Relaxation rate of a facilitated spin chain with a softened constraint

In equilibrium the sites of an infinite chain independently hold 0 or 1, with probabilities 1/5 and 4/5. Site i is redrawn at rate 1 if at least one of the sets {i − 1}, {i + 1} and {i − 2, i + 2} holds only 1's, and at rate 1/20 otherwise. Bound the generator's gap Δ.

All bounds are rounded outwards (lower ones down, upper ones up). The percentage width comes from the printed bounds, as does the percentage after “at least”, which is rounded down.

Minus the generator is H = Σhᵢ, where hᵢ = g(1 − average over site i), and the rate g depends on the context, which is written with a dot for that site. Comparison with independent sites gives Δ ≥ 1/20.

On 2 free sites (in parentheses) between fixed ones, the nonzero blocks of H are
00(00,01,10,11)00 (and 3 more with this spectrum): [[8,−4,−4,0], [−1,81,0,−80], [−1,0,81,−80], [0,−20,−20,40]]/100, characteristic polynomial x(100x − 81)(100x² − 129x + 10), eigenvalues 0, 0.0828, 81/100, 1.21
00(00,01,10,11)10 (and 3 more with this spectrum): [[84,−80,−4,0], [−20,100,0,−80], [−1,0,81,−80], [0,−20,−20,40]]/100, characteristic polynomial x(x − 1)(100x² − 205x + 86), eigenvalues 0, (41 − √305)/40, 1, (41 + √305)/40
01(00,01,10,11)01 (and 7 more with this spectrum): [[8,−4,−4,0], [−1,5,0,−4], [−1,0,5,−4], [0,−1,−1,2]]/5, eigenvalues 0, 1 (×2), 2

On 3 free sites, the slowest blocks of H are
00(000,001,010,011,100,101,110,111)00: [[12,−4,−4,0,−4,0,0,0], [−1,85,0,−80,0,−4,0,0], [−1,0,161,−80,0,0,−80,0], [0,−20,−20,120,0,0,0,−80], [−1,0,0,0,85,−4,−80,0], [0,−1,0,0,−1,82,0,−80], [0,0,−20,0,−20,0,120,−80], [0,0,0,−20,0,−20,−20,60]]/100, eigenvalues 0, 0.120, (41 − √305)/40, 0.634, 0.983, …
00(000,001,010,011,100,101,110,111)01 (and 1 more with this spectrum): [[12,−4,−4,0,−4,0,0,0], [−1,85,0,−80,0,−4,0,0], [−1,0,161,−80,0,0,−80,0], [0,−20,−20,120,0,0,0,−80], [−1,0,0,0,161,−80,−80,0], [0,−1,0,0,−20,101,0,−80], [0,0,−20,0,−20,0,120,−80], [0,0,0,−20,0,−20,−20,60]]/100, eigenvalues 0, 0.120, 0.605, 0.956, 1.04, …

A short certificate, checked exactly, is M = 0.5{h₁,h₂} + 0.5{h₂,h₃} + {h₁,h₃} + ΣᵢΣ_P aᵢ(P) g(P) Pᵢ ≥ 0, where h = Σg(P) P, with one projector P for each context:
context | g | a₁, a₂, a₃ | g − Σa
00·00 | 1/20 | −0.5, 0.85, −0.48 | 0.18
00·01, 10·00 | 1/20 | −0.5, 0.8, −0.43 | 0.18
00·10 | 1 | 0.7, 0.1, 0.02 | 0.18
00·11 | 1 | 0.5, 0.3, 0.02 | 0.18
01·00 | 1 | 0, 0.1, 0.72 | 0.18
01·01 | 1 | −0.4, 0.2, 1.02 | 0.18
01·10 | 1 | −0.4, 1.6, −0.38 | 0.18
01·11 | 1 | 0.4, 0.8, −0.38 | 0.18
10·01 | 1 | 1.3, −1.8, 1.32 | 0.18
10·10 | 1 | 1, 0.2, −0.38 | 0.18
10·11 | 1 | 0.2, 1, −0.38 | 0.18
11·00 | 1 | 0, 0.3, 0.52 | 0.18
11·01 | 1 | −0.4, 1, 0.22 | 0.18
11·10 | 1 | −0.35, 0.8, 0.37 | 0.18
11·11 | 1 | 0.35, 0.15, 0.32 | 0.18
The anticommutators have total weight 1 at each distance up to 2, as in H², and farther terms commute and have products ≥ 0. So the translates of M add up to at most H² − 0.18H, and Δ ≥ 0.18.

Upper bounds. A test function Σₓe^(ikx)uₓ gives Δ ≤ f/S, its Dirichlet form over its variance, per site. Below, [w] is 1 where the string w occurs and 0 elsewhere. For u = [0000] at k = 0, f sums probability × rate × |change|² over one direction of each move that contributes: 000(1→0)000 4/78125 × 1/100 × 16; 000(1→0)001 16/78125 × 1/100 × 9; 000(1→0)01 16/15625 × 1/100 × 4; 000(1→0)1 16/3125 × 1/5 × 1; 100(1→0)000 16/78125 × 1/100 × 9; 100(1→0)001 64/78125 × 1/100 × 4; 100(1→0)01 64/15625 × 1/100 × 1; 10(1→0)000 16/15625 × 1/100 × 4; 10(1→0)001 64/15625 × 1/100 × 1; 1(1→0)000 16/3125 × 1/5 × 1. S is the Fourier sum of the covariances at all distances, and both come from unrounded values. The best few distinct bounds from each length of string, with k the best multiple of π/2 or π/3 for each u:
u | mean | covariance at distance 0, 1, … | k | S | f | Δ ≤
[0] | 1/5 | 4/25 | 0 | 4/25 | 0.1578 | 0.987
[01] | 4/25 | 84/625, −16/625 | π | 116/625 | 0.209 | 1.13
[11] | 16/25 | 144/625, 64/625 | 0 | 272/625 | 288/625 | 18/17
[101] | 16/125 | 0.112, −256/15625, 64/15625 | π | 0.153 | 0.160 | 1.05
[111] | 64/125 | 0.250, 0.147, 0.0655 | 0 | 2112/3125 | 11968/15625 | 17/15
[0000] | 1/625 | 0.00160, 0.000317, 24/390625, 4/390625 | 0 | 928/390625 | 4472/1953125 | 559/580
[00000] | 1/3125 | 0.000320, 0.0000639, 0.0000127, 2.46×10⁻⁶, … | 0 | 0.0004788 | 0.0004771 | 0.997
[000000] | 1/15625 | 0.0000640, 0.0000128, 2.56×10⁻⁶, 5.08×10⁻⁷, … | 0 | 0.0000959 | 0.0000993 | 1.04
Optimizing u on 2, 3, 7, 9 sites (2, 4, 64, 256 parameters, 0.4 s) gives Δ ≤ 0.983, 0.962, 0.715, 0.705 at k = 0.

Lower bounds. Let εₘ be the least nonzero level of m consecutive terms with the worst fixed boundary. Terms more than 2 apart commute, so their products are ≥ 0, and ‖h‖ ≤ 1. Squaring the block and adding its translates, as Knabe did, then gives Δ ≥ (mεₘ − 2²)/(m − 2), which no length below makes positive. More flexibly, a semidefinite program makes Σᵢⱼhᵢhⱼ/(m − |i − j|) − γΣhᵢ/m + Y⊗1 − 1⊗Y ≥ 0 on the block, where Y acts on the excited states of m − 1 terms, within each class of strings that they connect. Over all translates Y cancels and only distant products are missing, so H² ≥ γH and Δ ≥ γ.
m | largest matrix | εₘ ≥ | that boundary | unknowns in Y | γ | seconds
3 | 8 | 0.1195 | 00…00 | 96 | 0.195 | 0.06
4 | 16 | 0.1578 | 00…00 | 448 | 0.276 | 0.1
5 | 32 | 0.1968 | 00…00 | 1920 | 0.356 | 2
6 | 64 | 0.2360 | 00…00 | 7936 | 0.435 | 57
7 | 128 | 0.2754 | 00…00 | – | not run | 0.1
8 | 256 | 0.3148 | 00…00 | – | not run | 0.5

What mattered at m = 5. Each version of that inequality is limited by a worst block state (uncertified), whose products at distance 0, 1, … add up to about the best γ, in units of its energy. With Y = 0 it has 16, 22, 24, 22, 16% of its energy on successive terms, whereas Y forces equal shares.
version | % of its energy in the leading contexts | products by distance | γ
Y = 0 | 00·00: 59, 00·11: 14, 11·00: 14, 00·10: 4, the rest: 9 | 0.409, −0.244, 0.066, 0.044, 0.033 | 0.307
no products beyond distance 2 | 00·00: 97.8, 00·10: 0.5, 01·00: 0.5, the rest: 1.2 | 0.069, 0.047, 0.080 | 0.196
full | 00·00: 98, the rest: 2 | 0.063, 0.052, 0.082, 0.080, 0.079 | 0.356

So 0.435 ≤ Δ ≤ 0.705, a width of 38% of the upper bound. The level ε₈ ≤ 0.3149, with 12, 12, 13, 13, 13, 13, 12, 12% of its energy on successive terms, lies at least 27% below Δ: the ends put it inside the bulk gap.